Confining the equilibrium size of ¹Πu in two electrons on four charges 3/4 (line)

Two electrons move in the continuum around fixed point charges: X(1), X(2), X(3) and X(4) lie on a line in that order, with spacing R. In atomic units Ĥ = h₁ + h₂ + 1/r₁₂ + C/R, with h = −∇²/2 − (3/4)/r_X(1) − (3/4)/r_X(2) − (3/4)/r_X(3) − (3/4)/r_X(4). Here C/R is the centres' exact repulsion, so C is 3·(9/16)/1 + 2·(9/16)/2 + (9/16)/3 = 2.4375. The point group is D∞h, of whose rotations about the z axis only multiples of 45° are used to sort the states. E(R) is the lowest level in ¹Πu (transforming like x) or ¹Φu. Where is its minimum, with the shape held fixed?

Bounds are rounded outwards (lower ones down, upper ones up), and each chord's constant term comes from its rounded slope. Gaps and the percentage come from the printed numbers, and the gaps are rounded up.

At each size, h is replaced by certified lower bounds on its levels, and 1/r₁₂ by the smaller (Q r₁₂ Q)⁻¹ on a set Q of orbital pairs. That is Bazley's lower bound on E, and it also gives a ρ below the next level. A normalized ψ of K correlated Gaussians gives the upper bound λ, with residual r = (Ĥ − λ)ψ. For a shift c that makes Ĥ + c positive, (Ĥ − E)(Ĥ − ρ)/(Ĥ + c) ≥ 0. This weighted form of Temple's inequality puts E within the gap μ(ρ + c)/(ρ − λ) of λ, for a certified μ ≥ ⟨r|(Ĥ + c)⁻¹|r⟩, rounded up far enough to cover the rounding of λ. An uncertified scan with a small basis locates the well and guides the choice of sizes. At R = 3.75, where ρ = −0.382 and c = 2.1:

K | λ | weighted gap
8 | −0.4144 | 0.00893·1.718/0.0324 ≤ 0.4736
16 | −0.4184 | 0.00280·1.718/0.0364 ≤ 0.1322
32 | −0.4195 | 0.000556·1.718/0.0375 ≤ 0.0255
64 | −0.41978 | 0.000100·1.718/0.03778 ≤ 0.00455
128 | −0.419821 | 2.13×10⁻⁵·1.718/0.037821 ≤ 0.000968
256 | −0.419828 | 5.00×10⁻⁶·1.718/0.037828 ≤ 0.000228

The well's lowest upper bound is U = −0.419828, at R = 3.75. Other sizes, each with its own c, can do with fewer Gaussians where they lie well above that:

R | Bazley | ρ | K | λ | weighted gap | best lower bound L | seconds
1.2 | −0.0679 | 0.110 | 8 | −0.054 | 0.00770·3.179/0.164 ≤ 0.150 | −0.0679 | 15
2.5 | −0.3995 | −0.318 | 64 | −0.39494 | 7.59×10⁻⁵·1.857/0.07694 ≤ 0.00184 | −0.39678 | 22
3.25 | −0.4208 | −0.372 | 256 | −0.417434 | 4.72×10⁻⁶·1.728/0.045434 ≤ 0.000180 | −0.417614 | 140
3.52 | −0.4221 | −0.378 | 256 | −0.419405 | 4.33×10⁻⁶·1.72/0.041405 ≤ 0.000180 | −0.419585 | 120
3.75 | −0.4224 | −0.382 | 256 | −0.419828 | 5.00×10⁻⁶·1.718/0.037828 ≤ 0.000228 | −0.420056 | 140
4 | −0.4217 | −0.410 | 256 | −0.419411 | 4.50×10⁻⁶·1.691/0.009411 ≤ 0.000809 | −0.420220 | 120
4.07 | −0.4216 | −0.412 | 256 | −0.41917 | 5.39×10⁻⁶·1.68/0.00717 ≤ 0.00127 | −0.42044 | 120
4.2 | −0.4206 | −0.412 | 256 | −0.41862 | 4.79×10⁻⁶·1.698/0.00662 ≤ 0.00123 | −0.41985 | 130
4.4 | −0.4193 | −0.414 | 256 | −0.41757 | 3.99×10⁻⁶·1.683/0.00357 ≤ 0.00189 | −0.4193 | 130
4.6 | −0.4178 | −0.414 | 256 | −0.41633 | 4.66×10⁻⁶·1.707/0.00233 ≤ 0.00342 | −0.4178 | 120
5.7 | −0.4653 | −0.466 | 32 | −0.408 | no bound | −0.4653 | 20

Scaling lengths by R turns R²Ĥ into a kinetic energy plus R times a fixed potential, so R²E is concave and lies above its chords. Between sizes a and b, R²(E − U) is therefore at least its own chord less |U|(R − a)(b − R). Give each size with L > U the reach w = R√((L − U)/|U|), rounded down. By Cauchy–Schwarz, E stays above U between two sizes whose reaches add up to more than the step between them:

R | L − U | w | w + next w, against the step
1.2 | 0.351928 | 1.09 | 1.675 > 1.3
2.5 | 0.023048 | 0.585 | 0.821 > 0.75
3.25 | 0.002214 | 0.236 | 0.3206 > 0.27
3.52 | 0.000243 | 0.0846 | —
3.75 | −0.000228 | no reach | —
4 | −0.000392 | no reach | —
4.07 | −0.000612 | no reach | —
4.2 | −0.000022 | no reach | —
4.4 | 0.000528 | 0.156 | 0.475 > 0.2
4.6 | 0.002028 | 0.319 | —
5.7 | −0.045472 | no reach | —

For small R, uniting the centres and dropping the electrons' repulsion (1s², charge 3) gives E ≥ −9 + 2.4375/R, which is at least 3.18 up to R = 0.2. Its reach there is 0.585, and 1.675 > 1 joins it to R = 1.2. Over R ≤ 4.6, then, E is lowest between R = 3.52 and 4.4 (±11%), which proves a local minimum. The chords there, rounded down to R²E ≥ 5.639891 − 3.079181R, 6.340200 − 3.265930R, 7.049428 − 3.443237R, 6.861166 − 3.396981R and 7.535220 − 3.557470R, keep E above −0.42029, −0.42059, −0.42045, −0.42045 and −0.41989, so that minimum is in [−0.42059, −0.419828]. Reaching R = 4.6 from there costs at least 0.002028. The minimum is at least 0.14191 above separated centres with one 1s electron on a charge 3/4 and one 1s electron on another charge 3/4 (−9/32 − 9/32 = −0.5625). Bazley's bounds alone first exceed U at R = 2.5 and 4.4, going outwards.